Zero-point energy of ⁸⁸Sr³²S from local energies

The ¹Σ⁺ state of ⁸⁸Sr³²S, not rotating, is modelled in cm⁻¹ on the whole line by

H = −1.409 d²/dx² + V, V = 23390y² + 800y³ + 500y⁴, y = 1 − e⁻ˣ < 1.

Here x = 1.4(r − 2.471) for a bond length r in Å, and the reduced mass 23.445 u gives the kinetic coefficient K = 1.409. V was fitted to CCSD(T)/def2-TZVPP energies from 2.21 to 2.79 Å (rms error 5 cm⁻¹ about its unrounded minimum) and made to keep a single well outside that range; the rounded numbers define H.

Enclose the lowest eigenvalue E₀, and test the spectroscopic formulas for ⁸⁸Sr³²S against it. All claims are about this model, not about experiment.

Bounds, including any figure marked "at least", are rounded outwards (lower ones down, upper ones up). Slacks and percentages come from the printed numbers.

Expanding, V = 23390(x² − 0.9658x³ + 0.5534x⁴ + …). Perturbation theory then gives levels Y₀₀ + ωₑ(v + ½) − ωₑxₑ(v + ½)², with ωₑ = 2√(1.409·23390) = 363.0785590, ωₑxₑ = 1.2946237 and Dunham's constant Y₀₀ = 0.0049104.

A Morse curve D(y − η)² has levels (2v + 1)√(KD)(1 − η) − K(v + ½)². With D = 23076.9 and η = −0.00012, V minus that curve is about −0.0003323 − 5.538y + 313.1y² + 800y³ + 500y⁴, which is at least −0.025 (lowest at y = 0.009). So

E₀ ≥ √(1.409·23076.9)·1.00012 − 1.409/4 − 0.025 ≥ 179.96.

For A = d/dx + W(y), H = K A†A + U with U = V − KW² + K(1 − y)dW/dy, so E₀ ≥ min U. A linear W repeats the Morse comparison. A term wy² in W would cancel the 800y³ at w ≈ 2.20, and keeps U bounded below for |w| < √(500/1.409) = 18.8. Take

W = −0.4829 + 128.844y + 2.203y²,
U ≈ 181.2126 − 0.0006549y − 3.704y² + 0.1295y³ + 493.2y⁴.

U has minima 181.2057 at y = −0.061 and 181.2057 at y = 0.061, so E₀ ≥ 181.205. That removes 99% of the Morse bound's slack. It is still 0.015 under the best upper bound below, 181.2204838. In an uncertified grid solution the discarded K⟨A†A⟩ accounts for under 10⁻⁵ cm⁻¹, and the rest is the mean of U above the bound.

From above, take φ = exp(−128.43x − 128.9e⁻ˣ). Integrating by parts, 257.8⟨yⁿ⁺¹⟩ = (0.94 − n)⟨yⁿ⟩ + n⟨yⁿ⁻¹⟩, so ⟨y⟩ = 0.003646, ⟨y²⟩ = 0.0038781273, ⟨y³⟩ = 1.234×10⁻⁵ and ⟨y⁴⟩ = 4.5031×10⁻⁵. The kinetic energy is 1.409·128.43/2, and

E₀ ≤ ⟨H⟩ ≈ 90.478935 + 90.709398 + 0.009873 + 0.022515, at most 181.22073.

The local energy Hφ/φ ≈ 181.309 − 10.9y − 20.83y² + 800y³ + 500y⁴ has variance σ² = 0.23797. Also V ≥ 23090(y + 0.0004)² − 1, which puts E₁ above 537.1. Temple's inequality, E₀ ≥ ⟨H⟩ − σ²/(E₁ − ⟨H⟩), then lowers ⟨H⟩ by 0.23797/(537.1 − 181.22073) ≈ 0.000669, to E₀ ≥ 181.22005.

Now multiply φ by a polynomial F(y). Any positive ψ gives Barta's bound E₀ ≥ min Hψ/ψ, which is the factorization with W = −ψ′/ψ; a linear program chooses F for it. Temple's bound uses the F of lowest energy (Ritz's). Each slack is the distance below 181.2204838, relative to the anharmonic shift |E₀ − ωₑ/2| = 0.319.

degree ≤ | Barta | slack | Temple | slack | Ritz (upper) | time
0 | −181.48 | 114000% | 181.22005 | 0.14% | 181.22073 | 300 ms
2 | 180.40 | 257% | 181.22009 | 0.12% | 181.22068 | 400 ms
4 | 181.182 | 12% | 181.2204834 | 0.00013% | 181.2204839 | 500 ms
6 | 181.2192 | 0.40% | 181.2204837 | 3.1×10⁻⁵% | 181.2204838 | 800 ms
8 | 181.220465 | 0.0059% | 181.2204837 | 3.1×10⁻⁵% | 181.2204838 | 2.3 s

Barta's certificate for degree ≤ 6 is F = 1 + 0.01299y + 0.03216y² − 0.7098y³ − 0.887y⁴ − 0.62y⁵ + 1.18y⁶. Its local energy dips to 181.21931 at y = −0.123, 181.21928 at y = −0.010 and 181.21927 at y = 0.094, while φ has an rms width of 0.062 in y. Sturm's theorem shows that neither F nor (H − 181.2192)(Fφ)/φ has a root with y ≤ 1.

Barta's bound passes Temple's for φ alone at degree 8. For ⁸⁸Sr³²S the best enclosure is 181.2204837 ≤ E₀ ≤ 181.2204838 cm⁻¹. Hence ωₑ/2 = 181.539 is too high by at least 0.31, ωₑ/2 − ωₑxₑ/4 = 181.21562 is too low by at least 0.0048 and ωₑ/2 − ωₑxₑ/4 + Y₀₀ = 181.2205340 is too high by at least 5.0×10⁻⁵.

Gaps and ratios use the printed bounds unless stated. Intermediate decimals and uncertified values are each rounded from full precision. The final lower bound is the table's at degree 6, and the worked certificates are lower rungs.